The third ²D level of Fe²³⁺, by projecting the repulsion

Fe²³⁺ has three electrons around a clamped point nucleus of charge Z = 26. In the continuum, H = Σᵢ(pᵢ²/2 − 26/rᵢ) + Σᵢ<ⱼ 1/rᵢⱼ hartree. The sector ²D has spin 1/2, L = 2 and even parity, with multiplets at E₁ ≤ E₂ ≤ …. Enclose E₃.

Bounds and ranges are rounded outwards (lower ends down, upper ends up), with the blocks' levels rounded down. The shares kept and each step's gap come from the printed numbers.

Without repulsion the orbitals lie at −338/n², and ²D begins with 1s²3d at −713.556; 1s²4d at −697.125; 1s²5d at −689.52; 1s²6d at −685.389. So E₃ ≥ −689.52. As Z → ∞ the third level becomes 1s²5d. The hydrogenic Slater integrals of 1s²5d, in units of Z, are F⁰ = 5/8 for 1s²; F⁰ = 402821/10077696, G² = 99875/272097792 for 1s5d.

For a projector P on pair functions, Cauchy–Schwarz gives 1/r₁₂ ≥ P(P r₁₂ P)⁻¹P (Bazley). With a single function this replaces ⟨1/r₁₂⟩ by 1/⟨r₁₂⟩. At Z = 26 the three pairs of 1s²5d ²D are:
pair | number | ⟨1/r₁₂⟩ | ⟨r₁₂⟩ | share kept
1s² ¹S | 1 | F⁰ = 16.25 | 0.08413 | 73%
1s5d ³D | 3/2 | F⁰ − G²/5 = 1.037 | 1.328 | 73%
1s5d ¹D | 1/2 | F⁰ + G²/5 = 1.041 | 1.328 | 72%
Summed over pairs, that keeps 13.4 of a repulsion of 18.3.

Let P cover all pairs from 1s, 3d–5d, so that an electron outside this set feels no repulsion. Lower all omitted orbitals of each l to the first of them, written for instance ≥6d (Fox). This comparison Hamiltonian splits into blocks. The inner block, with all three in the set, has 58 states, starting at −696.495, −682.450 and −675.968. The others have infinitely degenerate levels. Here are the lowest few, one for each symmetry of the core, which is named by its largest component:
1s² ¹S + ≥6d: −664.115 − 338/36 ≥ −673.504
1s + ≥2p, ≥2p: −338.000 − 338/4 − 338/4 ≥ −507.000
No such block undercuts −675.968, so E₃ ≥ −675.968.

Next we add hydrogenic shells or compact orbitals r^(l+j) exp(−52r), j = 0, 1, …, whose one-electron levels are also replaced by lower bounds. Compact (1,1) means one s and one p in all. At each step E₃ lies above the lesser of the two block columns, and below full CI in the same orbitals, all verified in interval arithmetic. Gaps are relative to 18.124, the best CI energy's rise above −689.52, and times leave out the integrals and the other moves.
step | added | states | inner block's third level | lowest other block | CI | gap | seconds | other moves tried, and their gaps
1 | 1s, 3d–5d | 58 | −675.968 | ¹S + ≥6d at −673.504 | −670.995 | 27% | 0.08 | –
2 | compact (1,1) | 87 | −672.914 | ¹S + ≥6d at −670.450 | −671.062 | 10% | 0.05 | 6d: 26%
3 | compact (2,2,1) | 252 | −672.322 | ¹S + ≥6d at −669.862 | −671.129 | 6.6% | 0.1 | 6d: 8.7%
4 | 6d | 402 | −672.228 | ¹S + ≥7d at −667.370 | −671.314 | 5.0% | 0.2 | compact (3,3,2,1): 5.5%; 4f: 6.6%
5 | compact (3,3,2,1) | 966 | −672.044 | ¹S + ≥7d at −667.201 | −671.334 | 3.9% | 0.2 | 7d: 4.7%; 4f: 5.0%
6 | compact (5,4,3,2) | 2148 | −671.935 | ¹S + ≥7d at −667.115 | −671.342 | 3.3% | 0.3 | 7d: 3.6%; 4f: 3.9%
7 | compact (7,6,5,4,3) | 8694 | −671.786 | ¹S + ≥7d at −667.020 | −671.354 | 2.4% | 1.3 | 7d: 2.9%; 4f: 3.3%
8 | 7d | 9958 | −671.752 | ¹S + ≥8d at −665.404 | −671.381 | 2.0% | 1.4 | 4f: 2.4%
9 | 8d | 11356 | −671.736 | ¹S + ≥9d at −664.295 | −671.391 | 1.9% | 1.4 | 4f: 2.0%
10 | 9d | 12898 | −671.726 | ¹S + ≥10d at −663.502 | −671.396 | 1.8% | 2.0 | 4f: 1.9%
Thus −671.726 ≤ E₃ ≤ −671.396, from step 10.

These diagnostics are uncertified, and use unrounded values. The last CI state's repulsion of 17.9 comes mainly from the pair symmetries below. The fourth column is the share that the projection misses in each step's own CI state. The last is how far the third inner level, whichever state that then is, falls if this symmetry's repulsion is dropped.
symmetry | pairs | repulsion | missed at steps 1–10 | fall
¹S | 1.00 | 15.9 | 27%, 6.6%, 3.4%, 3.4%, 2.5%, 1.9%, 1.3%, 1.3%, 1.3%, 1.3% | 15.9
³D | 1.50 | 1.47 | 26%, 26%, 24%, 13%, 11%, 8.0%, 4.0%, 2.9%, 2.4%, 2.2% | 1.42
¹D | 0.50 | 0.493 | 26%, 26%, 24%, 14%, 11%, 8.1%, 4.0%, 2.9%, 2.5%, 2.2% | 0.467
In all 0.26 is missed, 83% of it in ¹S pairs, against a last gap of 0.330. Traces aside, the CI state (in brackets, the inner block's) has 2.000 (2.000) s and 1.000 (1.000) d electrons, and in unscreened orbitals it includes 93.5% (95.1%) 1s²5d, 4.0% (2.6%) 1s²6d and 1.6% (1.3%) 1s²4d.

The ²D continuum starts at the lowest ¹S level of Fe²⁴⁺, which a separate calculation puts in [−659.91, −659.90]. So E₃ is bound by 11.48 to 11.83 hartree (312.3 to 322.0 eV). Step 10's other eigenvalues put E₁ in [−692.209, −691.899] and E₂ in [−678.205, −677.884]. With the inner block's next level in place of its third, the lower bound on E₄ first clears −671.396 at step 2, with −670.450, and reaches −668.206 at step 10, which proves E₄ − E₃ ≥ 3.190.

Beyond first order, Δ = E₃ + (51/50)Z² − 0.70487Z lies in [−0.533, −0.202]. Projection and CI at other charges give:
Si¹¹⁺, Z = 14 (1s, 3d–9d + 25 compact): E₃ in [−190.430, −190.268], Δ in [−0.379, −0.216]
Ar¹⁵⁺, Z = 18 (1s, 3d–9d + 25 compact): E₃ in [−318.223, −318.003], Δ in [−0.431, −0.210]